Rydberg blockade on a 9×6 array, at detuning Δ = 1

54 atoms sit on a square grid of spacing 1:
  1  2  3  4  5  6
  7  8  9 10 11 12
 13 14 15 16 17 18
 19 20 21 22 23 24
 25 26 27 28 29 30
 31 32 33 34 35 36
 37 38 39 40 41 42
 43 44 45 46 47 48
 49 50 51 52 53 54
A radius of 2.1 blockades 251 pairs. No such pair may be doubly excited. In units of half the Rabi frequency, H = −Σ σˣᵢ − Δk on the allowed configurations, where k counts excited atoms and Δ = 1. Bound the lowest energy E₀.

Bounds, including those on Hψ/ψ, ⟨k⟩ and the cliques' levels, are rounded outwards (lower ones down, upper ones up). Widths come from the printed bounds.

Keeping the blockade only inside the cliques {1,2,7,8}, {3,4,5,10}, {6,11,12,18}, {9,14,15,16,21}, {13,19,20,25}, {17,22,23,24,29}, {26,31,32,33,38}, {27,28}, {30,35,36,42}, {34,39,40,41,46}, {37,43,44,49}, {45,50,51,52}, {47,48,53,54} enlarges the space, which can only lower the energy. Each clique is then a superatom whose drive grows as √size, with lowest level −(1 + √(1 + 4×5))/2 > −2.792, −(1 + √(1 + 4×4))/2 > −2.562 and −(1 + √(1 + 4×2))/2 = −2, so E₀ ≥ −4×2.792 − 8×2.562 − 2 = −33.664. Keeping it inside the larger parts {1…27} and {28…54}, with 3041 and 3041 states, certified diagonalization gives E₀ ≥ −12.465 − 12.465 = −24.93.

Off-diagonal elements are ≤ 0, so E₀ ≥ min Hψ/ψ for any ψ > 0 (Barta). The N(k) configurations with k excitations leave at most F(k) atoms free to be excited. Take ψ = 0.6ᵏ. Then Hψ/ψ (last column) is lowest for an excited set that leaves the most free:
k | N | such a set | F | −k/0.6 − k − 0.6F ≥
0 | 1 | {} | 54 | −32.4
1 | 54 | {1} | 48 | −31.47
2 | 1180 | {1,6} | 42 | −30.54
3 | 13,590 | {1,4,12} | 37 | −30.2
4 | 90,178 | {1,5,9,18} | 32 | −29.87
5 | 354,762 | {1,4,12,15,19} | 27 | −29.54
6 | 823,170 | {1,4,12,15,19,23} | 22 | −29.2
7 | 1,090,910 | {1,4,12,14,22,25,30} | 17 | −28.87
8 | 775,944 | {1,4,12,15,19,23,36,54} | 13 | −29.14
9 | 266,306 | {1,4,12,14,22,25,30,33,43} | 8 | −28.8
10 | 36,960 | {1,4,12,14,22,25,30,33,41,54} | 5 | −29.67
11 | 1552 | {1,4,12,14,22,25,30,33,41,43,51} | 1 | −29.94
12 | 10 | {1,4,12,14,22,25,30,33,41,43,51,54} | 0 | −32
So this ψ gives E₀ ≥ −32.40. From above, ψ = 0.5ᵏ weights the rows by N×0.25ᵏ, mostly k = 1 (1.1%), k = 2 (5.8%), k = 3 (16.6%), k = 4 (27.5%), k = 5 (27.1%), k = 6 (15.7%) and k = 7 (5.2%). The unrounded weights give ⟨k⟩ ≥ 4.466, so E₀ ≤ −(1 + 2/0.5)⟨k⟩ ≤ −22.33.

Now let ψ be any function of k. Barta gives E₀ ≥ −29.21 if every ratio r(k) = ψ(k+1)/ψ(k) has F(k)r(k) ≤ 29.21 − k − k/r(k−1). Rounding each down:
  r(0) = 29.21/54 → 0.5409
  r(1) = (29.21 − 1 − 1/0.5409)/48 → 0.5491
  r(2) = (29.21 − 2 − 2/0.5491)/42 → 0.5611
  r(3) = (29.21 − 3 − 3/0.5611)/37 → 0.5638
  r(4) = (29.21 − 4 − 4/0.5638)/32 → 0.5661
  r(5) = (29.21 − 5 − 5/0.5661)/27 → 0.5695
  r(6) = (29.21 − 6 − 6/0.5695)/22 → 0.5761
  r(7) = (29.21 − 7 − 7/0.5761)/17 → 0.5917
  r(8) = (29.21 − 8 − 8/0.5917)/13 → 0.5915
  r(9) = (29.21 − 9 − 9/0.5915)/8 → 0.6243
  r(10) = (29.21 − 10 − 10/0.6243)/5 → 0.6384
  r(11) = (29.21 − 11 − 11/0.6384)/1 → 0.9794
and finally 29.21 − 12 − 12/0.9794 ≈ 5.0 ≥ 0. This is a tridiagonal eigenproblem with squared off-diagonals (k+1)F(k) = 54, 96, 126, 148, 160, 162, 154, 136, 117, 80, 55, 12. Rayleigh's upper bound replaces F(k) by its mean (k+1)N(k+1)/N(k), giving 54, 87.4, 104, 106, 98.4, 83.5, 64.9, 45.5, 27.8, 13.9, 5.08, 0.928.

Barta's and Rayleigh's bounds, each optimized separately, with parameters counted after symmetry and widths relative to the 10.4 that driving provably gains below −12:
  ψ(k), from the two tridiagonal eigenvalues (12 parameters, 0.2 s): [−29.21, −22.40], 65%
The larger parts do better from below, and narrow that to [−24.93, −22.40], 24%.

Elsewhere ψ(k) gives [−10.53, −9.47] at Δ = −4, [−23.30, −18.34] at Δ = 0, [−36.42, −27.80] at Δ = 2 and [−240.63, −240.04] at Δ = 20. For large Δ the ends approach −12Δ − 12/Δ and −12Δ − 0.928/Δ.